A ring of 25 squares around 1/3 of a flux quantum

· A B C · · ·
· D E F G H I
· J ○ ○ K L ·
M N O P Q R ·
S T U V W X ·
· · · Y · · ·

A flux f = 1/3 threads the hole ○, and the lettered unit squares are field-free, with Neumann walls. Bound the lowest eigenvalue λ₁ of the continuum magnetic Laplacian.

Bounds, including those on the difference between two levels, are rounded outwards (lower ones down, upper ones up). Gaps and that difference come from the printed bounds.

For an upper bound, let ψ have constant modulus, and let its phase change only across the strips from the hole to the outside: J of length 1; BE, CF, KL and OU of length 2; PVY of length 3. They add like resistors, to Σ1/length = 10/3, so λ₁ ≤ (2π/3)²/(25×10/3) ≤ 0.0527.

From below, split ψ into its means on the squares and a remainder, which costs at least π². That gives 1/λ₁ ≤ 1/a + 1/π², where a is the lowest level of the squares' graph Laplacian, with the phase 2π/3 on NO and TU. Less 0.0227, that matrix has these Gaussian pivots:

square | neighbours | diagonal | pivot
A | B D | 1.9773 | 1.977
B | A C E | 2.9773 | 2.472
C | B F | 1.9773 | 1.573
D | A E J | 2.9773 | 2.341
E | B D F | 2.9773 | 1.794
F | C E G | 2.9773 | 1.352
G | F H K | 2.9773 | 2.238
H | G I L | 2.9773 | 2.530
I | H | 0.9773 | 0.582
J | D N | 1.9773 | 1.173
K | G L Q | 2.9773 | 2.366
L | H K R | 2.9773 | 1.577
M | N S | 1.9773 | 1.977
N | J M O T | 3.9773 | 2.588
O | N P U | 2.9773 | 2.591
P | O Q V | 2.9773 | 2.591
Q | K P R W | 3.9773 | 2.973
R | L Q X | 2.9773 | 1.719
S | M T | 1.9773 | 1.355
T | N S U | 2.9773 | 1.402
U | O T V | 2.9773 | 1.399
V | P U W Y | 3.9773 | 2.397
W | Q V X | 2.9773 | 1.871
X | R W | 1.9773 | 0.428
Y | V | 0.9773 | 0.0016

All 25 are positive, so a > 0.0227 and λ₁ ≥ 0.0226. On Crouzeix–Raviart triangles of diameter h:

h | edges | Liu's bound | linear Ritz | gap/Ritz | time
1 | 166 | 0.0247 | 0.0310 | 20% | 20 ms
1/2 | 632 | 0.0263 | 0.0289 | 9.0% | 30 ms
1/4 | 2464 | 0.02707 | 0.02807 | 3.6% | 60 ms
1/8 | 9728 | 0.02736 | 0.02776 | 1.4% | 0.5 s

Given Liu's bound on a higher level, Lehmann–Goerisch with quartic elements encloses two.

f | graph bound | given | λ₁ | λ₂ | strips' bound
1/10 | 0.00213 | λ₃ ≥ 0.265 | 0.002585 to 0.002586 | 0.1935 to 0.1936 | 3π²/6250 ≤ 0.00474
1/5 | 0.00846 | λ₃ ≥ 0.298 | 0.01023 to 0.01024 | 0.1590 to 0.1591 | 6π²/3125 ≤ 0.0190
3/10 | 0.0185 | λ₃ ≥ 0.329 | 0.02257 to 0.02258 | 0.1267 to 0.1268 | 27π²/6250 ≤ 0.0427
1/3 | 0.0226 | λ₃ ≥ 0.337 | 0.02755 to 0.02756 | 0.1167 to 0.1168 | 2π²/375 ≤ 0.0527
2/5 | 0.0313 | λ₃ ≥ 0.351 | 0.03823 to 0.03825 | 0.09882 to 0.09883 | 24π²/3125 ≤ 0.0758
9/20 | 0.0372 | λ₃ ≥ 0.357 | 0.04560 to 0.04561 | 0.08836 to 0.08837 | 243π²/25000 ≤ 0.0960
1/2 | 0.0400 | λ₃ ≥ 0.359 | 0.04907 to 0.04908 | 0.08386 to 0.08387 | 3π²/250 ≤ 0.119

At f = 1/2 they avoid crossing by 0.0347 to 0.0348, and the lower quartic state has these probabilities, in percent and uncertified:

  · 0.1 0.3 0.9   ·   ·   ·
  · 0.1 0.3 1.4 3.5 5.0 5.6
  · 1.2   ○   ○ 5.0 5.6   ·
3.8 3.5 4.7 5.8 6.1 6.4   ·
4.4 4.6 5.4 6.2 6.6 6.8   ·
  ·   ·   · 6.7   ·   ·   ·